Weighted clusters for the SU(3) Heisenberg model on a modulated face-centred cubic lattice, J = (1, 0.8, 0.5, 0.5)

SU(3) spins, each with three colours, sit on an infinite face-centred cubic lattice with a periodic pattern of couplings. Its 3D cell has two sites (A1, A2), and A2(−1,0,0) is A2 shifted by (−1,0,0) cells. Each cell's twelve bonds form four symmetry classes:
class 1, J₁ = 1: A1–A2, A1–A2(−1,0,0), A1–A2(0,−1,0), A1–A2(−1,−1,0) (making sheets)
class 2, J₂ = 0.8: A1–A1(0,1,0), A2–A2(1,0,0) (making chains)
class 3, J₃ = 0.5: A1–A2(0,0,−1), A1–A2(−1,0,−1), A1–A2(0,−1,−1), A1–A2(−1,−1,−1) (making sheets)
class 4, J₄ = 0.5: A1–A1(1,0,0), A2–A2(0,1,0) (making chains)
H = Σ J Pᵢⱼ counts each bond once. Pᵢⱼ swaps two sites' colours. Bound the ground-state energy per site, e.

Bounds are rounded outwards (lower ones down, upper ones up). Gaps and percentages come from the printed numbers.

Let p₁, p₂, p₃, p₄ be the means of ⟨P⟩ over each class. Then e = 2p₁ + 0.8 p₂ + p₃ + 0.5 p₄. The contents of Young diagrams with at most three rows show 4p₁ + 4p₃ ≥ −2 on an eight-arm star, 4p₁ + 2p₂ + 2p₄ ≥ −2 on an eight-arm star and 4p₁ + 2p₂ + 4p₃ ≥ −2 on a ten-arm star. Multiplying by 0.1, 0.25 and 0.15 and summing gives e ≥ −1.0000.

Any state bounds e from above. These repeat a unit along the given cell vectors, perhaps with commuting or disjoint gates on top, so that interval arithmetic can evaluate them on the infinite lattice.
optimized unit | repeated by | e ≤
four unentangled spins | (1,1,0) (1,0,−1) (1,−1,0) | 0.4757
two 10-site clusters | (2,2,0) (2,−1,1) (1,−1,−1) | 0.1809
one 8-site cluster joined by two 3-site and one 2-site gate | (1,0,1) (1,0,−1) (0,2,0) | 0.0944

For Anderson's cluster bound, spread one cell's total couplings, 4 for p₁, 1.6 for p₂, 2 for p₃ and 1 for p₄, over the matching terms in a cluster, to make an operator W. Averaged over its symmetry copies, ⟨W⟩ = 2e in the ground state, so e ≥ λ/2 for its lowest eigenvalue λ. The weights can be tuned, and other terms added with weights that cancel over equivalent places, since neither changes that average. These are four of 20 clusters tried with tuned weights, each the best trade-off of bound and simplicity in its size range, except II, picked as a weaker contrast:
I, a tetrahedron with four of its 24 neighbours: A1, A2, A1(0,1,0), A2(−1,0,0), A2(−1,0,−1), A1(−1,0,0), A1(−1,1,0), A2(0,0,−1)
II, a square with four of its 26 neighbours: A1, A1(1,0,0), A1(1,1,0), A1(0,1,0), A2(0,1,0), A2(0,−1,0), A2(1,0,−1), A2(−1,0,−1)
III, a tetrahedron with six of its 24 neighbours: A1, A2, A1(0,1,0), A2(−1,0,0), A2(−1,0,−1), A1(−1,0,0), A1(−1,1,0), A2(0,0,−1), A2(−1,1,0), A2(−1,−1,0)
IV, A1 with ten of its twelve neighbours: A1, A1(0,1,0), A1(0,−1,0), A2(0,0,−1), A2(−1,0,−1), A2(0,−1,−1), A2(−1,−1,−1), A2, A2(−1,0,0), A2(0,−1,0), A2(−1,−1,0)

The table has certified lower bounds on e, with the number of free weights in brackets. The gap is from a row's best bound to the best trial state's energy, relative to 1.3389, that state's depth below the infinite-temperature energy 43/30.
cluster | sites | bonds by class | equal weights | tuned weights | added pair terms | added three-site terms | gap | seconds
I | 8 | 6+4+6+2 | −1.3887 | −1.0979 (7) | −1.0951 (9) | −1.0075 (21) | 82% | 0.5
II | 8 | 4+2+4+2 | −2.3220 | none free | none free | none free | 180% | <0.1
III | 10 | 10+4+6+4 | −1.1771 | −0.8088 (10) | −0.7983 (15) | not run | 67% | 2
IV | 11 | 8+6+8+4 | −1.3658 | −0.8493 (5) | −0.8490 (6) | not run | 70% | 6
On III, tuned weights close 29% of the gap from −1.1771 and added pair terms 0.83%. The 10 sites of III beat the 11 of IV by 0.0507.

Number the sites of III from 1 to 10. Each row's terms share its weight evenly.
for | terms | equal weight | mean in a ground state of that W | tuned weight
p₁ | 1–2, 2–3 | 0.8 | −0.412 | 0.997
p₁ | 1–4, 3–4 | 0.8 | −0.098 | 1.527
p₁ | 1–10, 3–9 | 0.8 | −0.444 | 0.755
p₁ | 4–6, 4–7 | 0.8 | −0.074 | 0.506
p₁ | 6–10, 7–9 | 0.8 | −0.688 | 0.215
p₂ | 1–3 | 0.4 | 0.222 | 1.033
p₂ | 2–4 | 0.4 | −0.605 | 0.352
p₂ | 5–8 | 0.4 | −0.806 | 0.214
p₂ | 6–7 | 0.4 | −0.460 | 0.001
p₃ | 1–5, 3–5 | 2/3 | −0.041 | 0.979
p₃ | 1–8, 3–8 | 2/3 | −0.331 | 0.947
p₃ | 5–6, 5–7 | 2/3 | −0.237 | 0.074
p₄ | 1–6, 3–7 | 0.5 | 0.167 | 0.635
p₄ | 4–9, 4–10 | 0.5 | 0.000 | 0.365
Equal weights let p₁ be −0.688 on 6–10 but −0.074 on the equivalent 4–6. Tuning gives these two terms the weights 0.11 and 0.25, and both means become −0.205 in a mixture of the tuned W's lowest states. For the Young diagrams [4,3,3], [5,3,2], [6,2,2], [4,4,2], [5,4,1], W's lowest levels are −1.6180, −1.6171, −1.5857, −1.5756, −1.2873, and no other sector goes below the least of them. With these rounded weights, interval Cholesky factorization proves W ≥ −1.6181, so e ≥ −0.8091. The table's −0.8088 comes from a separate certificate, with the weights tuned to seven decimals.

That optimum still tells apart operators that the lattice makes equivalent. Added terms equalize the set below, the best of up to four tried, using two of the five further free weights.
added terms | mean beforehand | weight
P on 1–9, 3–10 | 0.651 | 0.086
P on 2–6, 2–7 | 0.385 | −0.014
P on 6–9, 7–10 | 0.068 | −0.072
The 14 earlier weights are now 1.009, 1.521, 0.798, 0.476, 0.196, 1.032, 0.361, 0.211, −0.004, 0.975, 0.906, 0.119, 0.628, 0.372. With this rounding, W ≥ −1.5974, so e ≥ −0.7987, a gain of 0.0104. The table's −0.7983 comes from a separate certificate, with all 15 free weights tuned to seven decimals.

The best lower bound is the table's entry for III with added pair terms, whose certificate isn't printed. So −0.7983 ≤ e ≤ 0.0944, which is 0.3813 to 1.2740 below the unentangled state's 0.4757.
uncertified mean | optimum of cluster III | best trial state | difference × coefficient in e
p₁ | −0.1986 | −0.1012 | 0.1948
p₂ | −0.2465 | 0.0189 | 0.2123
p₃ | −0.1811 | 0.2026 | 0.3837
p₄ | −0.0456 | 0.1580 | 0.1018
The last column adds up to 0.8926, which differs from cluster III's gap of 0.8927 owing to rounding.

Retuning cluster I, without added terms, at other values of J₄ gives these bounds, beside its uncertified means:
J₄ | e ≥ | p₁ | p₂ | p₃ | p₄
−0.1 | −1.1128 | −0.37 | −0.08 | −0.25 | 0.67
0.1 | −1.0285 | −0.37 | −0.05 | −0.25 | 0.11
0.3 | −1.0362 | −0.37 | −0.01 | −0.23 | −0.17
0.7 | −1.2073 | −0.37 | 0.12 | −0.11 | −0.64
0.9 | −1.3499 | −0.36 | 0.18 | −0.08 | −0.77
1.3 | −1.6813 | −0.34 | 0.26 | −0.06 | −0.87